Confining the equilibrium size of ³A₁ in two electrons on four charges 2/3 (regular tetrahedron)

Two electrons move in the continuum around fixed point charges: X(1), X(2), X(3) and X(4) form a regular tetrahedron of edge R. In atomic units Ĥ = h₁ + h₂ + 1/r₁₂ + C/R, with h = −∇²/2 − (2/3)/r_X(1) − (2/3)/r_X(2) − (2/3)/r_X(3) − (2/3)/r_X(4). Here C/R is the centres' exact repulsion, so C is 6·(4/9)/1 ≈ 2.667. The point group is Td, with X(1) at (0.35, 0.35, 0.35)R, X(2) at (−0.35, −0.35, 0.35)R, X(3) at (0.35, −0.35, −0.35)R and X(4) at (−0.35, 0.35, −0.35)R. E(R) is the lowest level in ³A₁ (totally symmetric). Where is its minimum, with the shape held fixed?

Bounds are rounded outwards (lower ones down, upper ones up), C is rounded down in the bound for small R, and each chord's constant term comes from its rounded slope. Gaps and the percentage come from the printed numbers, and the gaps are rounded up.

At each size, h is replaced by certified lower bounds on its levels, and 1/r₁₂ by the smaller (Q r₁₂ Q)⁻¹ on a set Q of orbital pairs. That is Bazley's lower bound on E, and it also gives a ρ below the next level. A normalized ψ of K correlated Gaussians gives the upper bound λ, with residual r = (Ĥ − λ)ψ. For a shift c that makes Ĥ + c positive, (Ĥ − E)(Ĥ − ρ)/(Ĥ + c) ≥ 0. This weighted form of Temple's inequality puts E within the gap μ(ρ + c)/(ρ − λ) of λ, for a certified μ ≥ ⟨r|(Ĥ + c)⁻¹|r⟩, rounded up far enough to cover the rounding of λ. An uncertified scan with a small basis locates the well and guides the choice of sizes. At R = 3.47, where ρ = −0.344 and c = 1.802:

K | λ | weighted gap
8 | −0.3905 | 0.00123·1.458/0.0465 ≤ 0.0386
16 | −0.39102 | 0.000178·1.458/0.04702 ≤ 0.00552
32 | −0.391097 | 2.10×10⁻⁵·1.458/0.047097 ≤ 0.000651
64 | −0.3911049 | 1.83×10⁻⁶·1.458/0.0471049 ≤ 0.0000567

The well's lowest upper bound is U = −0.3911049, at R = 3.47. Other sizes, each with its own c, can do with fewer Gaussians where they lie well above that:

R | Bazley | ρ | K | λ | weighted gap | best lower bound L | seconds
1 | 0.2976 | 0.460 | 8 | 0.2997 | 0.000716·3.894/0.1603 ≤ 0.0174 | 0.2976 | 12
2.4 | −0.3600 | −0.289 | 8 | −0.3582 | 0.000908·1.83/0.0692 ≤ 0.0241 | −0.3600 | 10
3.2 | −0.3910 | −0.337 | 64 | −0.3898457 | 1.83×10⁻⁶·1.5/0.0528457 ≤ 0.0000520 | −0.3898977 | 59
3.39 | −0.3920 | −0.341 | 64 | −0.3910056 | 2.05×10⁻⁶·1.483/0.0500056 ≤ 0.0000608 | −0.3910664 | 71
3.47 | −0.3921 | −0.344 | 64 | −0.3911049 | 1.83×10⁻⁶·1.458/0.0471049 ≤ 0.0000567 | −0.3911616 | 61
3.55 | −0.3920 | −0.344 | 64 | −0.3910119 | 2.01×10⁻⁶·1.435/0.0470119 ≤ 0.0000614 | −0.3910733 | 46
3.75 | −0.3911 | −0.347 | 64 | −0.3900786 | 2.80×10⁻⁶·1.412/0.0430786 ≤ 0.0000918 | −0.3901704 | 60
4.7 | −0.3794 | −0.369 | 16 | −0.3779 | 0.000276·1.294/0.0089 ≤ 0.0402 | −0.3794 | 19
8 | −0.3447 | −0.335 | 8 | −0.3409 | 0.00260·1.422/0.0059 ≤ 0.6267 | −0.3447 | 14
15 | −0.3348 | −0.322 | 8 | −0.3335 | 0.000928·1.571/0.0115 ≤ 0.1268 | −0.3348 | 15

Scaling lengths by R turns R²Ĥ into a kinetic energy plus R times a fixed potential, so R²E is concave and lies above its chords. Between sizes a and b, R²(E − U) is therefore at least its own chord less |U|(R − a)(b − R). Give each size with L > U the reach w = R√((L − U)/|U|), rounded down. By Cauchy–Schwarz, E stays above U between two sizes whose reaches add up to more than the step between them:

R | L − U | w | w + next w, against the step
1 | 0.6887049 | 1.32 | 1.996 > 1.4
2.4 | 0.0311049 | 0.676 | 0.853 > 0.8
3.2 | 0.0012072 | 0.177 | 0.2106 > 0.19
3.39 | 0.0000385 | 0.0336 | —
3.47 | −0.0000567 | no reach | —
3.55 | 0.0000316 | 0.0319 | 0.2149 > 0.2
3.75 | 0.0009345 | 0.183 | 0.996 > 0.95
4.7 | 0.0117049 | 0.813 | 3.563 > 3.3
8 | 0.0464049 | 2.75 | 8.44 > 7
15 | 0.0563049 | 5.69 | —

For small R, uniting the centres and dropping the electrons' repulsion (1s 2s, charge 8/3) gives E ≥ −40/9 + 2.6666/R, which is at least −0.01 up to R = 0.6. Its reach there is 0.592, and 1.912 > 0.4 joins it to R = 1. Over R ≤ 15, then, E is lowest between R = 3.39 and 3.55 (±2.3%), which proves a local minimum. The chords there, rounded down to R²E ≥ 4.6488056 − 2.6970442R and 4.7702567 − 2.7320445R, keep E above −0.391179 and −0.391178, so that minimum is in [−0.391179, −0.3911049]. Reaching R = 15 from there costs at least 0.0563049. The minimum is at least 0.053265 above separated centres with one 1s electron on a charge 2/3 and one 1s electron on another charge 2/3 (−2/9 − 2/9 = −4/9). Bazley's bounds alone first exceed U at R = 3.2 and 3.75, going outwards.